Stability against breakup of a biexciton with hole masses 3 and 2 and electron masses 3 and 1 in a plane

Four point charges move in a continuous plane, with H = Σ pᵢ²/2mᵢ + Σᵢ<ⱼ qᵢqⱼ/rᵢⱼ and ħ = 1. Particles 1 to 4 have charges +1, −1, +1, −1 and masses 3, 3, 2, 1. E is the bottom of the spectrum, at zero total momentum. Labels such as 12 name groups of particles. Is there a bound state, and by how much?

All bounds are rounded outwards (lower ones down, upper ones up), with T and the required −V rounded up. Percentages come from the printed numbers and, except the first trial function's, are rounded down.

By the HVZ theorem the continuum starts at the lowest breakup into two fragments. A trial energy proves binding only against lower bounds on those. A fragment with no attraction counts as 0, and a pair with attraction −g/r and ν = 1/mᵢ + 1/mⱼ has −2g²/ν. Triples are bounded below by a verified local energy (Barta) or by their pairs. Upper bounds come from Gaussians or from their own breakups. Rounded outwards:
12: g = 1, ν = 2/3, energy −3
14: g = 1, ν = 4/3, energy −1.5
23: g = 1, ν = 5/6, energy −2.4
34: g = 1, ν = 1.5, energy [−1.3334, −1.3333]
123: [−3.1232, −3.1023], at least 3.4% below its pair 12
124: [−3.0092, −3.0004], at least 0.013% below its pair 12
134: [−1.6479, −1.6325], at least 8.8% below its pair 14
234: [−2.4128, −2.4032], at least 0.13% below its pair 23

The breakups are:
fragments | their charges | energy
12 + 34 | 0, 0 | [−4.3334, −4.3333]
14 + 23 | 0, 0 | −3.9
123 + 4 | +1, −1 | [−3.1232, −3.1023]
124 + 3 | −1, +1 | [−3.0092, −3.0004]
234 + 1 | −1, +1 | [−2.4128, −2.4032]
134 + 2 | +1, −1 | [−1.6479, −1.6325]
13 + 24 | +2, −2 | 0
The lowest is 12 + 34.

A first trial function is exp(−Σ aᵢⱼrᵢⱼ²), with a₁₂ = 3.5, a₁₄ = 0.0060, a₂₃ = 0.015, a₃₄ = 0.69 and the rest zero. Its kinetic energy is Σaν ≈ (3.5 × 2/3 + 0.0060 × 4/3 + 0.015 × 5/6 + 0.69 × 1.5) ≈ 3.39. Each ⟨1/r⟩ is √(2π/Ω), where Ω is the pair's resistance in a network of conductances aᵢⱼ: Ω₁₂ = 0.2854, Ω₁₃ = 47.88, Ω₁₄ = 48.50, Ω₂₃ = 47.76, Ω₂₄ = 48.38, Ω₃₄ = 1.440. The potential energy is −4.692 + 0.3623 − 0.3599 − 0.3627 + 0.3604 − 2.089 ≈ −6.78. The total, about −3.39, is 22% short of −4.3334.

Sums of such Gaussians, with every aᵢⱼ locally optimized as a random search adds terms, under a growing cap on their widths, give in ball arithmetic the upper bounds U. Margins are relative, and rounded down.
Gaussians | U | margin below −4.3334 | seconds
1 | −3.39 | −21.8% | 0.09
3 | −4.09 | −5.62% | 0.3
8 | −4.29 | −1.01% | 0.8
20 | −4.4977 | 3.79% | 1.5
60 | −4.5512 | 5.02% | 3.2
200 | −4.5579 | 5.18% | 9.2

U first passes −4.3334 with 20 Gaussians. The system is bound, by at least 0.224. A separate splitting of H into triples gives E ≥ −5.295, so the binding energy is at most 0.962.

In the last trial state (⟨1/r⟩ is rounded so as to raise the energy, and ⟨r⟩ is uncertified):
pairs | qᵢqⱼ | ⟨1/r⟩ | ⟨r⟩ | ⟨r⟩ of the pair alone
12 | −1 | 5.0026 | 0.438 | 0.333
13 | +1 | 1.7324 | 0.920 | –
14 | −1 | 2.0917 | 0.955 | 0.667
23 | −1 | 2.8969 | 0.790 | 0.417
24 | +1 | 1.5801 | 1.03 | –
34 | −1 | 2.4369 | 0.797 | 0.750
Its potential energy is thus V ≤ −9.1156, and its kinetic energy is found to be T ≤ 3.6881/m₁ + 4.2513/m₂ + 1.7394/m₃ + 1.0418/m₄. For other masses the same state, best dilated, gives E ≤ −V²/(4T). That proves binding if it's below each breakup whose fragments don't have opposite charges, since a 1/r tail binds any that do. For example:
change | T | E ≤ | those breakups ≥ | verdict
m₁ × 0.8 | 4.8654 | −4.269 | −4.000 (12 + 34) | bound
m₁ × 1.25 | 4.3121 | −4.817 | −4.667 (12 + 34) | bound
m₂ × 0.8 | 4.9123 | −4.228 | −4.000 (12 + 34) | bound
m₂ × 1.25 | 4.2746 | −4.859 | −4.667 (12 + 34) | bound
m₃ × 0.8 | 4.7754 | −4.350 | −4.231 (12 + 34) | bound
m₃ × 1.25 | 4.3841 | −4.738 | −4.429 (12 + 34) | bound
m₄ × 0.8 | 4.8185 | −4.311 | −4.143 (12 + 34) | bound
m₄ × 1.25 | 4.3497 | −4.775 | −4.539 (12 + 34) | bound
At the original masses it's enough that −V ≥ 8.8886 > √(4 × 4.5580 × 4.3334). The repulsions add up to at most 3.313 and can only raise thresholds, so they could all be 6.8% stronger.